Is there a gap in a weighted Fredkin chain?

Each site of an infinite chain has the states |u⟩, |d⟩, and H = Σhᵢ, where hᵢ acts on 3 consecutive sites as P₁ + 2P₂ + P₃, with orthogonal projectors on
P₁: |udu⟩ − 2|uud⟩
P₂: |dud⟩ − 3|udd⟩
P₃: the span of |duu⟩, |ddu⟩
Bound Δ, the infimum of the positive spectrum over all finite defects and domain walls between zero-energy states.

All bounds are rounded outwards (lower ones down, upper ones up). The percentage width comes from the printed bounds, as does the percentage after “at least”, which is rounded down.

The moves conserve the count N(d). Up to period 3, the repeating patterns on which no term acts are u and d.

Upper bounds. H maps a finite defect in such patterns only to other shapes and positions of it, and any positive level among these is at least Δ (z is the Bloch phase per step, tried at ±1). A search of hundreds of defects for low levels gave these examples:
- …ddd uuu… cannot move. On it H = 2.
- …ddd u ddd… only hops, in steps of 1. On it 5H = 15 − 3z − 3z⁻¹. At z = 1 this is 9/5.
- …uuu d uuu… only hops, in steps of 1. On it 5H = 10 − 2z − 2z⁻¹. At z = 1 this is 6/5.

On 4 sites, h₁+h₂ splits the strings on which it acts into connected classes:
uuud uudu uduu: [[4,−2,0], [−2,5,−2], [0,−2,6]]/5, eigenvalues 2/5, 1, 8/5
uudd udud: [[13,−5], [−5,2]]/5, characteristic polynomial 25x² − 75x + 1, eigenvalues (15 − √221)/10, (15 + √221)/10
uddu duud dudu: [[14,0,−3], [0,9,−2], [−3,−2,2]]/5, characteristic polynomial 25x³ − 125x² + 159x − 23, eigenvalues 0.165, 1.89, 2.95
uddd dudd ddud: [[9,−3,0], [−3,10,−3], [0,−3,6]]/5, characteristic polynomial 25x³ − 125x² + 186x − 81, eigenvalues 0.783, 1.55, 2.66
duuu (and 1 more with this spectrum): 1
dduu: 2

On 5 sites, h₁+h₂+h₃ has these classes:
uuuud uuudu uuduu uduuu: [[4,−2,0,0], [−2,5,−2,0], [0,−2,10,−2], [0,0,−2,6]]/5, characteristic polynomial (x − 1)(25x³ − 100x² + 112x − 32), eigenvalues 0.439, 1, 1.28, 2.28
uuudd uudud uuddu uduud ududu: [[13,−5,0,0,0], [−5,6,0,−2,0], [0,0,18,0,−5], [0,−2,0,10,−2], [0,0,−5,−2,3]]/5, eigenvalues 0.201, 0.611, 2.13, 3.15, …
uuddd ududd uddud duudd dudud: [[13,−5,0,0,0], [−5,11,−3,0,0], [0,−3,15,0,−3], [0,0,0,18,−5], [0,0,−3,−5,3]]/5, eigenvalues 0.170, 1.27, 2.93, 3.66, …
udduu duuud duudu duduu: [[19,0,0,−3], [0,9,−2,0], [0,−2,10,−2], [−3,0,−2,7]]/5, characteristic polynomial 125x⁴ − 1125x³ + 3500x² − 4480x + 1996, eigenvalues 1.05, 1.61, 2.40, 3.95
udddu duddu dduud ddudu: [[14,−3,0,0], [−3,15,0,−3], [0,0,14,−2], [0,−3,−2,7]]/5, characteristic polynomial 125x⁴ − 1250x³ + 4475x² − 6695x + 3426, eigenvalues 1.09, 2.39, 2.90, 3.62
udddd duddd ddudd dddud: [[9,−3,0,0], [−3,10,−3,0], [0,−3,15,−3], [0,0,−3,6]]/5, characteristic polynomial 25x⁴ − 200x³ + 552x² − 621x + 243, eigenvalues 0.954, 1.27, 2.32, 3.45
duuuu (and 1 more with this spectrum): 1
dduuu (and 1 more with this spectrum): 2

A short certificate, checked exactly, is M = 0.4{h₁,h₂} + 0.25{h₂,h₃} + 0.35{h₃,h₄} + 0.2{h₁,h₃} + 0.8{h₂,h₄} + {h₁,h₄} + ΣᵢΣ_P aᵢ(P) g(P) Pᵢ ≥ 0, where h = Σg(P) P:
projector | g | a₁, a₂, a₃, a₄ | g − Σa
P₁ | 1 | 0.05, 0.3, 0.2, 0.14 | 0.31
P₂ | 2 | 0.4, 0.25, 0.6, 0.44 | 0.31
P₃ | 1 | 0.01, 0.1, 0.55, 0.03 | 0.31
The anticommutators have total weight 1 at each distance up to 3, as in H², and farther terms commute and have products ≥ 0. So the translates of M add up to at most H² − 0.31H, and Δ ≥ 0.31.

Lower bounds. Let εₘ be the least nonzero level of m consecutive terms with open ends. Terms more than 2 apart commute, so their products are ≥ 0, and ‖h‖ ≤ 2. Squaring the block and adding its translates, as Knabe did, then gives Δ ≥ (mεₘ − 2² × 2)/(m − 2), which no length below makes positive. More flexibly, a semidefinite program makes Σᵢⱼhᵢhⱼ/(m − |i − j|) − γΣhᵢ/m + Y⊗1 − 1⊗Y ≥ 0 on the block, where Y acts on the excited states of m − 1 terms, within each class of strings that they connect. Over all translates Y cancels and only distant products are missing, so H² ≥ γH and Δ ≥ γ.
m | largest matrix | εₘ ≥ | in the class of | unknowns in Y | γ | seconds
3 | 5 | 0.1703 | uuddd | 24 | fails (≈ −0.11) | 0.03
4 | 9 | 0.2083 | uuuddd | 74 | 0.540 | 0.08
5 | 14 | 0.3365 | uuudddd | 230 | 0.735 | 0.2
6 | 28 | 0.3770 | uuuudddd | 762 | 0.874 | 0.5
7 | 48 | 0.4422 | uuuuuuuud | 2576 | 1.07 | 6
8 | 90 | 0.4422 | uuuuuuuuud | – | not run | 0.09
9 | 165 | 0.4422 | uuuuuuuuuud | – | not run | 0.2

What mattered at m = 6. Each version of that inequality is limited by a worst block state (uncertified), whose products at distance 0, 1, … add up to about the best γ, in units of its energy. With Y = 0 it has 8, 11, 35, 25, 20, 1% of its energy on successive terms, whereas Y forces equal shares.
version | % of its energy in the leading parts of h | products by distance | γ
Y = 0 | P₃: 62, P₁: 31, P₂: 7 | 1.067, −0.293, −0.999, 0.450, 0.025, 0.002 | 0.252
no products beyond distance 2 | P₃: 66, P₁: 27, P₂: 7 | 1.068, −0.388, −0.793 | none
full | P₃: 61, P₁: 30, P₂: 9 | 1.093, −0.354, −0.820, 0.668, 0.158, 0.130 | 0.874

So 1.07 ≤ Δ ≤ 6/5, a width of 11% of the upper bound. The level ε₉ ≤ 0.4423, with ≈0, ≈0, ≈0, ≈0, ≈0, <1, 5, 58, 37% of its energy on successive terms, lies at least 58% below Δ: the ends put it inside the bulk gap.